The ground-state spin of Cr₅Ni₅ as a supertetrahedron

Sites 1…5 are Cr³⁺ (s = 3/2); sites 6…10 are Ni²⁺ (s = 1). H = Σ J Sᵢ·Sⱼ over 24 bonds (model values, cm⁻¹):
J = 20 on 1–5, 2–5
J = 10 on 6–7, 6–8, 6–10, 7–9, 7–10, 8–9, 8–10, 9–10
J = 8 on 1–6, 1–7, 2–8, 2–9, 3–6, 3–8, 3–10, 4–7, 4–9, 4–10, 5–6, 5–7, 5–8, 5–9
Without diagonalizing, which total spin from 1/2 to 25/2 has the least energy E(S)? M is the total Sᶻ.

Bounds are rounded outwards (lower ones down, upper ones up). Differences and the percentage come from the printed bounds.

Lieb–Mattis fails on the loop 1–5–6–1, with its 3 antiferromagnetic bonds. A best collinear state turns 3, 4, 5, 7, 8 down and frustrates 1–6, 2–9, 3–8, 4–7, 5–7, 5–8, 6–10, 9–10, for an energy −338 + 2×92 = −154 and |M| = 1/2. Others tie with it at |M| = 7/2.

S(A) sums the spins on the sites A, and a ⊗ b → c gives the sizes of two spins and of their sum. In a coupled state Sᵢ acts as gᵢS(A) (projection theorem), with g = 1 at first. Joining A to B adds the energy K times the product S(A)·S(B), where K = Σ J gᵢgⱼ over the bonds between them:
  Align S(1,2) to 3: g = 1/2.
  Align S(3,4) to 3: g = 1/2.
  Align S(6,9) to 2: g = 1/2.
  Align S(7,8) to 2: g = 1/2.
  S(1,2) with S₅, 3 ⊗ 3/2 → 3/2: product (3.75 − 12 − 3.75)/2 = −6, K = 2×20×(1/2) = 20, energy −120; g scales by (12 − 6)/3.75 = 8/5 and −3/5.
  S(6,9) with S(7,8), 2 ⊗ 2 → 0: product (0 − 6 − 6)/2 = −6, K = 4×10×(1/2)×(1/2) = 10, energy −60.
  S(3,4) with S₁₀, 3 ⊗ 1 → 2: product (6 − 12 − 2)/2 = −4, K = 2×8×(1/2) = 8, energy −32; g scales by (12 − 4)/6 = 4/3 and −1/3.
  S(1,2,5) with S(3,4,10), 3/2 ⊗ 2 → 1/2: product (0.75 − 3.75 − 6)/2 = −4.5, K = 0, energy 0.
So min E ≤ −120 − 60 − 32 = −212, with S = 1/2 carried by S(1…5,10). A matrix-product state certifies E(1/2) ≤ −216.37. Any sector with a lower bound above that is out.

Split H − 22M into solvable pieces, whose minima add up to a lower bound. M′ is a piece's own M:
  12 S₅·S(1,2) − 14M′ is least at 3/2 ⊗ 3 → 3/2: 12×(−6) − 14×(3/2) = −93
  0.5 S(6,7,10)² is least at spin 0: 0.5×0 = 0; likewise S(8,9,10)²
  0.5 S(6,8,10)² is least at spin 0: 0.5×0 = 0; likewise S(7,9,10)²
  4 S(1,5,6,7)² − 8M′ is least at spin 0: 4×0 − 8×0 = 0; likewise S(2,5,8,9)²
  4 S(3,6,8,10)² − 12M′ is least at spin 1/2: 4×0.75 − 12×(1/2) = −3; likewise S(4,7,9,10)²
  S(6,9)·S(7,8) − 2M′ is least at 2 ⊗ 2 → 1: −5 − 2×1 = −7
Bonds in several pieces get their full J: 12 + 8 = 20 on 1–5; 8 + 2×1 = 10 on 6–7, 6–8, 6–10 (and bonds equivalent by symmetry). The pieces' fields total 14 + 8 = 22 on 1, 2; 12 on 3, 4; 14 + 2×8 = 30 on 5; 12 + 8 + 2 = 22 on 6, 7, 8, 9; 2×12 = 24 on 10. The field missing or in excess on single spins costs at most 2×10×(3/2) + 8×(3/2) + 2×1 = 44. Subtract the squares' s(s+1) terms, 182. The sum is −93 − 2×3 − 7 − 44 − 182 = −332, so at M = S, E(S) ≥ −332 + 22S. That reaches −216.37 at S ≈ 5.26, and excludes S ≥ 11/2.

A moment bound minimizes ⟨H⟩ requiring only ⟨O†O⟩ ≥ 0 for spin polynomials O of a given degree (at degree 3, scalars and vectors on connected sites), and that S² acts as S(S+1) in the moments used. Optimality adds two facts about a sector's lowest state: ⟨[H, Sᵢ·Sⱼ×Sₖ]⟩ = 0, and ⟨[O, [H, O]]⟩ ≥ 0 for O = Σ c Sᵢ·Sⱼ. Certified bounds on E(S) (costs are for S = 1/2), with a dash where one wasn't run:
S | multiplets | degree 1 (17 moments, <0.1 s) ≥ | degree 2 (316, 0.2 s) ≥ | + optimality (316, 0.5 s) ≥ | + degree 3 (2813, 13 s) ≥ | trial ≤
1/2 | 2870 | −274.01 | −220.81 | −220.22 | −217.61 | −216.37
3/2 | 5002 | −274.01 | −221.42 | −220.91 | −218.02 | −215.88
5/2 | 5953 | −274.01 | −221.46 | −220.93 | −217.89 | −215.75
7/2 | 5715 | −274.01 | −217.43 | −217.02 | −215.50 | −215.23
9/2 | 4645 | −271.36 | −203.26 | – | – | –
The spins not listed are already excluded.

Degree 1 removes none; degree 2 removes S = 9/2; optimality removes none; degree 3 removes S = 7/2. E(1/2) is enclosed to 1.24 cm⁻¹ (0.57% of 216.37). The bounds don't decide among S = 1/2, 3/2 and 5/2. The trial energy for S = 3/2 is 0.49 cm⁻¹ above that for 1/2, and E(3/2) is enclosed to 2.14.

Uncertified, symmetrized ⟨Sᵢ·Sⱼ⟩ at S = 1/2 in the last relaxation (trial state in brackets), for one bond of each symmetry class: −2.97 (−2.98) on 1–5, −0.22 (−0.21) on 1–6, −0.87 (−0.96) on 3–6, −1.34 (−1.17) on 3–10, 0.07 (0.09) on 5–6, −1.35 (−1.40) on 6–7, −0.63 (−0.46) on 6–8, −0.12 (−0.16) on 6–10.